Hydrogen in a hard sphere with a square-planar field and a magnetic field

In atomic units and without spin, H = ½(p + A)² − 1/r + 20(x⁴ − 6x²y² + y⁴), with A = 2(−y, x, 0), in the continuum ball r < 1, with ψ = 0 at its wall. Enclose E, the lowest level with L_z ≡ 0 mod 4 and odd parity in z. Levels are counted within that sector.

Bounds are rounded outwards (lower ones and floors down, upper ones up). Gaps come from the printed numbers.

Split off U = 20(x⁴ − 6x²y² + y⁴) + 2(x² + y²), which is at least −20 in the ball. The rest, including 2L_z, separates, and local energies bound its first levels:
level | orbital (m) | at least | with U = −20
1 | 2p (0) | 8.22 | −11.78
2 | 4f (0) | 22.89 | 2.89
3 | 3p (0) | 27.47 | 7.47
4 | 6h (−4) | 34.37 | 14.37
5 | 6h (0) | 42.37 | 22.37
6 | 6h (4) | 50.37 | 30.37

Try f = r(1 − r)Y(1, 0), where Y(ℓ, m) are normalized spherical harmonics with Condon–Shortley signs.
  (x⁴ − 6x²y² + y⁴)Y(1, 0) = r⁴[(4√2310/1155)Y(5, 4) + (4√2310/1155)Y(5, −4)], and ⟨r⁴⟩ = 7/33.
  (x² + y²)Y(1, 0) = r²[(2/5)Y(1, 0) − (2√21/35)Y(3, 0)], and ⟨r²⟩ = 5/12.
With ⟨½p²⟩ = 21/2 and ⟨1/r⟩ = 7/4, E ≤ 10.5 − 1.75 + 1/3 ≤ 9.09, and the variance is 34.89. Temple's bound E ≥ ⟨H⟩ − variance/(ρ − ⟨H⟩) needs a floor ρ under level 2 but above ⟨H⟩, and 2.89 is too low.

To raise it, replace U by sU − 20(1 − s), so that every level rises with s. A floor ρ for one level then stays valid at larger s. There, each negative root of (H − ρ)v = μ(H − ρ)²v in a basis gives a floor ρ + 1/μ for one of the levels below (Lehmann). With 144 polynomials, and each s chosen beforehand from their Ritz values:
s | floor used | new floors, from level 1 | seconds, given the matrices
0.35 | 30.37 for level 6 | −4.68, 10.02, 14.55, 21.66, 29.54 | 0.01
0.7 | 29.54 for level 5 | 2.40, 17.10, 21.60, 28.93 | 0.01
1 | 28.93 for level 4 | 8.47, 23.12, 27.63 | 0.008
With ρ = 23.12 as the floor for level 2, the single function f gives about 9.083 − 34.89/14.04, so E ≥ 6.5. Two orthogonal functions, each normalized, do better:
function | row of H | row of H² | coefficient
r(1 − r)Y(1, 0) | 9.083, 3.447 | 117.399, 241.611 | 50
r(1 − r)(r − 5/8)Y(1, 0) | 3.447, 30.766 | 241.611, 1492.092 | −9
That mixture has ⟨H⟩ ≈ 22097.246/2581 ≈ 8.562, ⟨H²⟩ ≈ 196907.052/2581 ≈ 76.291 and variance 2.98, so 8.35 ≤ E ≤ 8.57.

Lehmann's lower bound is Temple's for the best mixture. Here it and Ritz's upper bound use polynomials in r, x, y and z that vanish at the wall, and Δ ≈ 14.6 is the distance to level 2.
degree | functions | Lehmann from 23.12 | Ritz | gap/Δ | seconds, given the matrices
2 | 1 | 6.5 | 9.1 | 0.18 | 0.005
3 | 2 | 8.35 | 8.55 | 0.014 | 0.005
4 | 4 | 8.414 | 8.514 | 0.0068 | 0.005
5 | 6 | 8.463 | 8.510 | 0.0032 | 0.005
6 | 11 | 8.467 | 8.486 | 0.0013 | 0.005
8 | 24 | 8.47800 | 8.47853 | 3.6e-5 | 0.006
10 | 45 | 8.478410 | 8.478457 | 3.2e-6 | 0.006
12 | 76 | 8.4784305 | 8.4784318 | 8.9e-8 | 0.006
The first floor, 2.89, is below E itself.

The best function has ⟨x⁴ − 6x²y² + y⁴⟩ ≈ −0.00319 (f has 0) and ⟨x² + y²⟩ ≈ 0.143 (f has 0.167), and its largest weights are 0.9988 on Y(1, 0), 7.2e-4 on Y(5, −4), 2.8e-4 on Y(5, 4), 1.0e-4 on Y(3, 0) and 2.0e-6 on Y(5, 0) (uncertified).

Scaling the applied fields:
factor | steps in s | level 2's floor before | after | lower | upper
0.1 | 1 | 20.89 | 22.89 | 8.2257 | 8.2258
0.3 | 1 | 16.89 | 22.91 | 8.2463 | 8.2464
0.7 | 2 | 8.89 | 21.61 | 8.3490 | 8.3491
1 | 3 | 2.89 | 23.12 | 8.4784 | 8.4785
1.3 | 4 | −3.11 | 23.23 | 8.6507 | 8.6508